Checking a proposed bound for a multi-spin Ising model in a transverse field on two triangles that share a side

Each site has a spin ½ with Pauli matrices X, Y, Z, and a string is a product of these. A bound on the lowest eigenvalue E₀ is claimed by adding the numbered lines. Is the proof sound, and is the claim true?
  (a) H = 3Z₁Z₂Z₃ + 3Z₂Z₃Z₄ − X₁ − X₂ − X₃ − X₄
    (1) −X₂ ≥ −1
    (2) −X₃ + 3Z₁Z₂Z₃ ≥ −√10, as these anticommute
    (3) −X₄ + 3Z₂Z₃Z₄ ≥ −√10, as these anticommute
    Claim: E₀ ≥ −1 − 2√10
  (b) H = −2Z₁Z₂Z₃ − Z₂Z₃Z₄ − 2X₁ − X₂ − X₃ − 2X₄
    (1) −2X₁ − 2Z₁Z₂Z₃ ≥ −2, as when one string is ±1 the rest have mean 0
    (2) −X₂ ≥ −1
    (3) −X₃ ≥ −1
    (4) −2X₄ − Z₂Z₃Z₄ ≥ −√5, as these anticommute
    Claim: E₀ ≥ −4 − √5
  (c) H = −Z₁Z₂Z₃ − Z₂Z₃Z₄ − 2X₁ − X₂ − X₃ − 2X₄
    (1) −2X₁ − X₂ − Z₁Z₂Z₃ ≥ −√6, as these anticommute
    (2) −X₃ ≥ −1
    (3) −2X₄ − Z₂Z₃Z₄ ≥ −√5, as these anticommute
    Claim: E₀ ≥ −1 − √5 − √6

Proved bounds are rounded outwards (lower ones down, upper ones up). Percentages come from the rounded numbers as printed.

(a) Line by line:
(1) (−X₂)² = 1, so the minimum is −1.
(2) (−X₃ + 3Z₁Z₂Z₃)² = 10, so the minimum is −√10.
(3) (−X₄ + 3Z₂Z₃Z₄)² = 10, so the minimum is −√10.
The left sides add up to H − (−X₁), not to H. With the missing term bounded by its size, the argument proves only E₀ ≥ −1 − √10 − √10 − 1 = −2 − 2√10 ≥ −8.3246, against the claimed −1 − 2√10 ≈ −7.3246.

For an upper bound, take these blocks side by side (unnormalized, with Z = 1 on ↑):
  6|↑⟩ + |↓⟩ on site 1, with ⟨X₁⟩ = 12/37, ⟨Z₁⟩ = 35/37
  |↑↑⟩ + 6|↑↓⟩ + 6|↓↑⟩ + |↓↓⟩ on sites 2 and 3, with ⟨X₂⟩ = ⟨X₃⟩ = 12/37, ⟨Z₂Z₃⟩ = −35/37
  6|↑⟩ + |↓⟩ on site 4, with ⟨X₄⟩ = 12/37, ⟨Z₄⟩ = 35/37
A term's mean is the product of its parts' means in the blocks. This gives ⟨H⟩ = 3·(35/37)·(−35/37) + 3·(−35/37)·(35/37) − 12/37 − 12/37 − 12/37 − 12/37 = −9126/1369 ≤ −6.6661. That does not contradict the claim.

On any set of mutually anticommuting strings P, Σ⟨P⟩² ≤ 1, because the operator Σ⟨P⟩P has the mean Σ⟨P⟩² and squares to that same number. These inequalities can be added with weights. The weighted sets
  1 × {Z₁Z₂Z₃, X₁}
  1 × {Z₁Z₂Z₃, X₂}
  1 × {Z₂Z₃Z₄, X₃}
  1 × {Z₂Z₃Z₄, X₄}
add up to 2⟨Z₁Z₂Z₃⟩² + 2⟨Z₂Z₃Z₄⟩² + ⟨X₁⟩² + ⟨X₂⟩² + ⟨X₃⟩² + ⟨X₄⟩² ≤ 4. By Cauchy–Schwarz, with each squared coupling divided by its coefficient in that sum,
  ⟨H⟩² ≤ 4·(9/2 + 9/2 + 1 + 1 + 1 + 1) = 52,
so E₀ ≥ −2√13 ≥ −7.2112. The claim is true, though its proof was not sound.

Hence −7.2112 ≤ E₀ ≤ −6.6661, a gap of 8.2% of the trial energy's depth below the spectrum's mean (at 0). Numerically (uncertified) E₀ ≈ −6.8761, so the lower bound has 61% of the slack.

(b) Line by line:
(1) (−2X₁ − 2Z₁Z₂Z₃)² = 8, so the minimum is −2√2, not −2. It is reached where no one string is ±1.
(2) (−X₂)² = 1, so the minimum is −1.
(3) (−X₃)² = 1, so the minimum is −1.
(4) (−2X₄ − Z₂Z₃Z₄)² = 5, so the minimum is −√5.
The left sides add up to H. With line (1) corrected, the argument proves only E₀ ≥ −2√2 − 1 − 1 − √5 = −2 − 2√2 − √5 ≥ −7.0645, against the claimed −4 − √5 ≈ −6.2361.

For an upper bound, start from the state with X₁ = X₂ = X₃ = X₄ = 1. With c = cos θ and s = sin θ, U = exp(iθG/2) has U†PU = cP + i·sPG if P anticommutes with G. Apply U in turn for
  G = Z₁Y₂Z₃, c₁ = 15/17, s₁ = 8/17
  G = Z₂Z₃Y₄, c₂ = 24/25, s₂ = 7/25
Only products of the fixed strings have nonzero means in the starting state, so ⟨Z₁Z₂Z₃⟩ = s₁ = 8/17, ⟨Z₂Z₃Z₄⟩ = s₂ = 7/25, ⟨X₁⟩ = c₁ = 15/17, ⟨X₂⟩ = ⟨X₃⟩ = c₁c₂ = 72/85, ⟨X₄⟩ = c₂ = 24/25. This gives ⟨H⟩ = −2·(8/17) − 7/25 − 2·(15/17) − 72/85 − 72/85 − 2·(24/25) = −33/5 = −6.6. That is below the claimed bound, so the claim is false.

Hence −7.0645 ≤ E₀ ≤ −6.6, a gap of 7.0% of the trial energy's depth below the spectrum's mean (at 0). Numerically E₀ ≈ −6.6078, so the lower bound has 98% of the slack.

(c) Line by line:
(1) X₁ and X₂ commute, and leave the cross term 2(−2X₁)(−X₂) = 4X₁X₂. The square is 6 + 4X₁X₂, so the minimum is −√10, not −√6.
(2) (−X₃)² = 1, so the minimum is −1.
(3) (−2X₄ − Z₂Z₃Z₄)² = 5, so the minimum is −√5.
The left sides add up to H. With line (1) corrected, the argument proves only E₀ ≥ −√10 − 1 − √5 = −1 − √5 − √10 ≥ −6.3984, against the claimed −1 − √5 − √6 ≈ −5.6856.

For an upper bound, start from the state with X₁ = X₂ = X₃ = X₄ = 1. Apply U in turn for
  G = Z₂Z₃Y₄, c₁ = 24/25, s₁ = 7/25
  G = Y₁Z₂Z₃, c₂ = 24/25, s₂ = 7/25
Then ⟨Z₁Z₂Z₃⟩ = s₂ = 7/25, ⟨Z₂Z₃Z₄⟩ = s₁ = 7/25, ⟨X₁⟩ = c₂ = 24/25, ⟨X₂⟩ = ⟨X₃⟩ = c₁c₂ = 576/625, ⟨X₄⟩ = c₁ = 24/25. This gives ⟨H⟩ = −7/25 − 7/25 − 2·(24/25) − 576/625 − 576/625 − 2·(24/25) = −6.2432. That is below the claimed bound, so the claim is false.

Hence −6.3984 ≤ E₀ ≤ −6.2432, a gap of 2.5% of the trial energy's depth below the spectrum's mean (at 0). Numerically E₀ ≈ −6.2498, so the lower bound has 96% of the slack.